Two-sided bounds on the three lowest ³S levels of Ca¹⁸⁺

Two electrons move in continuous space around a fixed nucleus of charge 20. In atomic units,
H = p₁²/2 + p₂²/2 − 20/r₁ − 20/r₂ + 1/r₁₂.
The ³S sector has L = 0, even parity and antisymmetry in the positions of 1 and 2. Its continuum starts at E∞ = −200, the 1s energy of Ca¹⁹⁺. Enclose its lowest levels E₁ ≤ E₂ ≤ E₃, relative to the binding energies Bₖ = E∞ − Eₖ.

Bounds and the final ranges are rounded outwards (lower ends down, upper ends up). Gaps, shortfalls and percentages in the text come from the printed numbers, unless stated otherwise.

Dropping the repulsion. Removing the positive term 1/r₁₂ lowers every level and leaves the hydrogenic energies −200/n₁² − 200/n₂², of which those with both particles above 1s lie in the continuum. So E₁ ≥ −250.00 (1s2s), E₂ ≥ −222.23 (1s3s), E₃ ≥ −212.50 (1s4s) and E₄ ≥ −208.00 (1s5s). These products are antisymmetrized. The radial functions begin 1s ∝ exp(−20r), 2s ∝ (1 − 10r) exp(−10r), 3s ∝ (1 − (40/3)r + 29.6r²) exp(−(20/3)r), 4s ∝ (1 − 15r + 50r² − 41.7r³) exp(−5r) and 5s ∝ (1 − 16r + 64r² − 85.3r³ + 34.1r⁴) exp(−4r).

Bazley's projection. Part of the repulsion can be put back: summed over the lowest j of these states, Cauchy–Schwarz gives 1/r₁₂ ≥ Σ |m⟩(D⁻¹)ₘₙ⟨n| with Dₘₙ = ⟨m|r₁₂|n⟩. For 1s2s, 1s3s, 1s4s and 1s5s,
D ≈ [0.313, −0.0888, −0.0371, −0.0224; −0.0888, 0.681, −0.188, −0.0771; −0.0371, −0.188, 1.20, −0.319; −0.0224, −0.0771, −0.319, 1.88],
D⁻¹ ≈ [3.37, 0.508, 0.210, 0.0966; 0.508, 1.63, 0.305, 0.125; 0.210, 0.305, 0.934, 0.173; 0.0966, 0.125, 0.173, 0.568],
whose diagonal keeps 90%, 87%, 84% and 78% of their mean repulsions 3.76, 1.87, 1.11 and 0.727. Adding such a matrix, unrounded, to the j energies and diagonalizing gives the bounds below, for some of the j tried. States left out keep their energies, and are named in brackets where they set a bound.
j | up to | E₁ ≥ | E₂ ≥ | E₃ ≥ | E₄ ≥
1 | 1s2s | −246.81 | −222.23 (1s3s) | −212.50 (1s4s) | −208.00 (1s5s)
2 | 1s3s | −246.70 | −220.69 | −212.50 (1s4s) | −208.00 (1s5s)
3 | 1s4s | −246.66 | −220.62 | −211.62 | −208.00 (1s5s)
4 | 1s5s | −246.65 | −220.59 | −211.57 | −207.43
5 | 1s6s | −246.64 | −220.58 | −211.55 | −207.40
13 | 1s14s | −246.62 | −220.56 | −211.53 | −207.37

Temple and Lehmann. Take the bound on E₄ as ρ = −207.37. No level lies between E₃ and ρ, so (H − E₃)(H + 207.37) ≥ 0. Any ψ with ⟨H⟩ < −207.37 and variance σ² then gives E₃ ≥ ⟨H⟩ − σ²/(−207.37 − ⟨H⟩). Temple's bound uses the third Rayleigh–Ritz function, and Lehmann's the function that maximizes the right-hand side, among
ψ = P(Ω) exp(−20r₁ − 4.8r₂) + P(Ω − 2) exp(−23r₁ − 23r₂) − (1 ↔ 2),
where each P(n) is any polynomial of degree n in r₁, r₂, r₁₂ (absent for n < 0). For φ = exp(−20r₁ − 4.8r₂), with θᵢ the angle at particle i,
Hφ/φ ≈ −211.52 − 15.2/r₂ + 1/r₁₂,
[H, r₁₂]φ/φ ≈ −2/r₁₂ + 20 cos θ₁ + 4.8 cos θ₂,
so a factor 1 + 0.5r₁₂ cancels φ's pole at r₁₂ = 0. In ψ the exchange term adds a node there, which changes that factor to 1 + 0.25r₁₂. The table gives the Ritz upper bound, that function's variance, the two lower bounds, and the gap from Lehmann to Ritz.
Ω | terms | Ritz | σ² | Temple | Lehmann | gap/B₃ | seconds
1 | 4 | −1 | 25700 | – | – | – | 0.02
2 | 10 | −196 | 9860 | – | – | – | 0.03
3 | 21 | −211.4154 | 0.0220 | −211.4209 | −211.4186 | 2.8e-4 | 0.08
4 | 38 | −211.41547 | 0.00725 | −211.4173 | −211.41611 | 5.6e-5 | 0.1
5 | 63 | −211.415485 | 0.00164 | −211.41590 | −211.41562 | 1.2e-5 | 0.4
7 | 142 | −211.41548589 | 2.16e-5 | −211.4154913 | −211.4154877 | 1.6e-7 | 2
Up to Ω = 2 the Ritz value exceeds −207.37, so no lower bound is given. Interval arithmetic certifies −211.4154877 ≤ E₃ ≤ −211.41548589, and the upper bound gives the scale B₃ ≈ 11.42.

A certificate of 10 terms:
ψ = (1 − 15.36r₂ − 0.1173r₁₂ + 50.62r₂² + 0.2607r₁₂² − 41.11r₂³ − 0.2095r₁₂³ + 0.06827r₂r₁₂³) exp(−20r₁ − 4.8r₂) + (0.1483r₂ + 1.517r₂r₁₂) exp(−23r₁ − 23r₂) − (1 ↔ 2)
has ⟨H⟩ ≈ −211.41542 and σ² ≈ 0.0134. Subtracting 0.0134/4.04542 gives E₃ ≥ −211.4188, which is 2.9e-4 B₃ short of the upper bound. Refitting without each term in turn, with unrounded coefficients, multiplies the shortfall by 890, 2300, 4.6, 2500, 2.8, 2800, 1.7, 1.2, 1.2, 1.7.

What mattered for E₃. With the space at Ω = 5 restricted in one way at a time, the unrounded bounds lie this far from the unrounded Ritz value at Ω = 7, in units of B₃:
restriction | terms | Ritz above | Lehmann below
full space | 63 | 5.4e-8 | 1.1e-5
without exp(−23r₁ − 23r₂) | 56 | 1.2e-7 | 3.4e-5
no r₁₂ in P | 25 | 1.7e-5 | 0.0018
even powers of r₁₂ in P | 39 | 3.6e-6 | 8.5e-4
P linear in r₁₂ | 42 | 3.5e-7 | 9.8e-5
P quadratic in r₁₂ | 53 | 6.6e-8 | 1.7e-5
exact cusps for each exponential | 42 | 2.1e-6 | 2.2e-4

Level 2. The lower bound on E₃, rounded down, now serves as ρ = −211.42, with
ψ = P(Ω) exp(−20r₁ − 6.3r₂) + P(Ω − 2) exp(−23r₁ − 23r₂) − (1 ↔ 2). Its first term has Hφ/φ ≈ −219.845 − 13.7/r₂ + 1/r₁₂.
Ω | terms | Ritz | σ² | Temple | Lehmann | gap/B₂ | seconds
1 | 4 | −204 | 10600 | – | – | – | 0.02
2 | 10 | −220.374 | 1.65 | −220.56 | −220.396 | 0.0011 | 0.03
3 | 21 | −220.38024 | 0.0152 | −220.3820 | −220.3814 | 5.7e-5 | 0.07
4 | 38 | −220.380259 | 0.00270 | −220.38057 | −220.38044 | 8.9e-6 | 0.1
5 | 63 | −220.380260 | 8.514e-4 | −220.380356 | −220.380295 | 1.7e-6 | 0.4
7 | 142 | −220.38026085 | 1.42e-5 | −220.3802625 | −220.38026153 | 3.3e-8 | 2
Up to Ω = 1 the Ritz value exceeds −211.42, so no lower bound is given. At Ω = 2, by the unrounded values, Lehmann gives up about 0.0028 in ⟨H⟩ to cut σ² from 1.65 to 0.210. So −220.38026153 ≤ E₂ ≤ −220.38026085, and the upper bound gives the scale B₂ ≈ 20.38.

A certificate of 9 terms:
ψ = (1 − 13.74r₂ − 0.1389r₁₂ + 31.52r₂² + 0.003429r₁r₂ + 0.2475r₁₂² − 3.365r₂³ − 0.1153r₁₂³) exp(−20r₁ − 6.3r₂) + (1.847r₂r₁₂) exp(−23r₁ − 23r₂) − (1 ↔ 2)
has ⟨H⟩ ≈ −220.37999 and σ² ≈ 0.0359. Subtracting 0.0359/8.95999 gives E₂ ≥ −220.3840, which is 1.8e-4 B₂ short of the upper bound. Refitted without each term in turn, the shortfall grows by factors of 320, 370, 4.0, 180, 1.0, 2.3, 3.7, 1.4, 1.8.

Where the slack in E₂ is. By quadrature, each range of the larger distance holds these shares of the Ritz function's probability and variance:
max(r₁, r₂) | probability at Ω = 5 | σ² at Ω = 2 | σ² at Ω = 5
below 0.03 | < 0.1% | 5.8% | 0.6%
0.03 to 0.1 | 0.2% | 52.3% | 10.5%
0.1 to 0.7 | 48.8% | 37.1% | 84.1%
0.7 to 2 | 51.0% | 4.8% | 4.8%
above 2 | < 0.1% | < 0.1% | < 0.1%

Level 1. The lower bound on E₂, rounded down, now serves as ρ = −220.4, with
ψ = P(Ω) exp(−20r₁ − 12r₂) + P(Ω − 2) exp(−23r₁ − 23r₂) − (1 ↔ 2). Its first term has Hφ/φ ≈ −272 − 8/r₂ + 1/r₁₂.
Ω | terms | Ritz | σ² | Temple | Lehmann | gap/B₁ | seconds
0 | 1 | −212 | 25600 | – | – | – | 0.01
1 | 4 | −245.2 | 541 | −268 | −248.9 | 0.080 | 0.01
2 | 10 | −246.255 | 24.1 | −247.19 | −246.329 | 0.0016 | 0.02
3 | 21 | −246.28866 | 0.569 | −246.311 | −246.28942 | 1.6e-5 | 0.07
5 | 63 | −246.28908838 | 2.32e-4 | −246.2890974 | −246.2890908 | 5.2e-8 | 0.4
Up to Ω = 0 the Ritz value exceeds −220.4, so no lower bound is given. At Ω = 2, by the unrounded values, Lehmann gives up about 0.086 in ⟨H⟩ to cut σ² from 24.1 to 4.09. So −246.2890908 ≤ E₁ ≤ −246.28908838, and the upper bound gives the scale B₁ ≈ 46.29.

A certificate of 8 terms:
ψ = (1 − 7.65r₂ + 0.592r₁r₂ − 0.85r₂r₁₂ − 0.707r₁r₁₂ + 0.305r₁₂² − 31.4r₂³) exp(−20r₁ − 12r₂) + (−0.333r₂) exp(−23r₁ − 23r₂) − (1 ↔ 2)
has ⟨H⟩ ≈ −246.28192 and σ² ≈ 0.232. Subtracting 0.232/25.88192 gives E₁ ≥ −246.2909, which is 3.9e-5 B₁ short of the upper bound. Refitted without each term in turn, the shortfall grows by factors of 140, 350, 3.8, 8.8, 3.8, 3.3, 330, 2.2.

Lehmann's bound on E₁ at Ω = 3, with other proved values of ρ, each rounded down, and its shortfall from the upper bound −246.28908838:
level that ρ bounds, and how | ρ | E₁ ≥ | shortfall/B₁
E₂, no repulsion | −222.3 | −246.28976 | 1.5e-5
E₂, Bazley, j = 13 | −220.6 | −246.28946 | 8.0e-6
E₂, as above | −220.4 | −246.28942 | 7.2e-6

Larger spaces. Extra terms can go into a higher degree, or into tighter exponentials. With each ρ unchanged:
level | added to ψ | Ω | terms | Ritz | Lehmann | gap/Bₖ | seconds
E₁ | none | 11 | 459 | −246.28908843654 | −246.28908843713 | 1.3e-11 | 20
E₁ | P(Ω − 3) exp(−69r₁ − 69r₂) | 11 | 529 | −246.289088436545 | −246.289088436577 | 6.9e-13 | 30
E₁ | P(Ω − 3) exp(−69r₁ − 69r₂) + P(Ω − 4) exp(−210r₁ − 210r₂) | 12 | 745 | −246.2890884365455 | −246.2890884365507 | 1.1e-13 | 80
E₂ | none | 11 | 459 | −220.3802608546 | −220.3802608573 | 1.3e-10 | 20
E₂ | P(Ω − 3) exp(−69r₁ − 69r₂) | 11 | 529 | −220.38026085465 | −220.38026085482 | 8.3e-12 | 20
E₂ | P(Ω − 3) exp(−69r₁ − 69r₂) + P(Ω − 4) exp(−210r₁ − 210r₂) | 12 | 745 | −220.380260854657 | −220.380260854682 | 1.2e-12 | 50
E₃ | none | 11 | 459 | −211.4154858956 | −211.4154858999 | 3.8e-10 | 10
E₃ | P(Ω − 3) exp(−69r₁ − 69r₂) | 11 | 529 | −211.41548589566 | −211.41548589595 | 2.5e-11 | 20
E₃ | P(Ω − 3) exp(−69r₁ − 69r₂) + P(Ω − 4) exp(−210r₁ − 210r₂) | 12 | 745 | −211.415485895661 | −211.415485895707 | 4.0e-12 | 50
Each level's first gap divided by its second is 19 for E₁, 16 for E₂ and 15 for E₃. The best bounds are −246.2890884365507 ≤ E₁ ≤ −246.2890884365455, −220.380260854682 ≤ E₂ ≤ −220.380260854657 and −211.415485895707 ≤ E₃ ≤ −211.415485895661.

Bazley's slack. At j = 13, with an eigenvector of about 1.00 1s2s − 0.021 1s3s − 0.0067 1s4s − 0.0034 1s5s + …, the bound E₁ ≥ −246.62 falls short of the best upper bound by 0.0071 B₁. By the unrounded bounds, adding the single state 2s3s recovers 0.0041% of the shortfall and 2p3p 1.2%. These gains needn't add, and these states together recover 1.2%.

What follows. Far out, the outer electron feels −19/r, so B = 180.5/ν² defines an effective quantum number ν. One unit of energy is about 27.211 eV, and the approximate values come from the lower ends. The last 3 columns show how far each lower bound falls short of the best upper one, divided by that level's scale.
k | Bₖ | ≈ Bₖ in eV | ν | no repulsion | Bazley | Lehmann
1 | 46.2890884365455 to 46.2890884365507 | 1260 | 1.974 to 1.975 | 0.080 | 0.0071 | 1.1e-13
2 | 20.380260854657 to 20.380260854682 | 555 | 2.976 to 2.977 | 0.091 | 0.0088 | 1.2e-12
3 | 11.415485895661 to 11.415485895707 | 311 | 3.976 to 3.977 | 0.095 | 0.010 | 4.0e-12
A separate calculation by the same method puts the ¹S ground state between −387.657233833172 and −387.657233833157, so in this nonrelativistic model E₁ lies 141.368145396606 to 141.368145396627 above it, or about 3847 eV.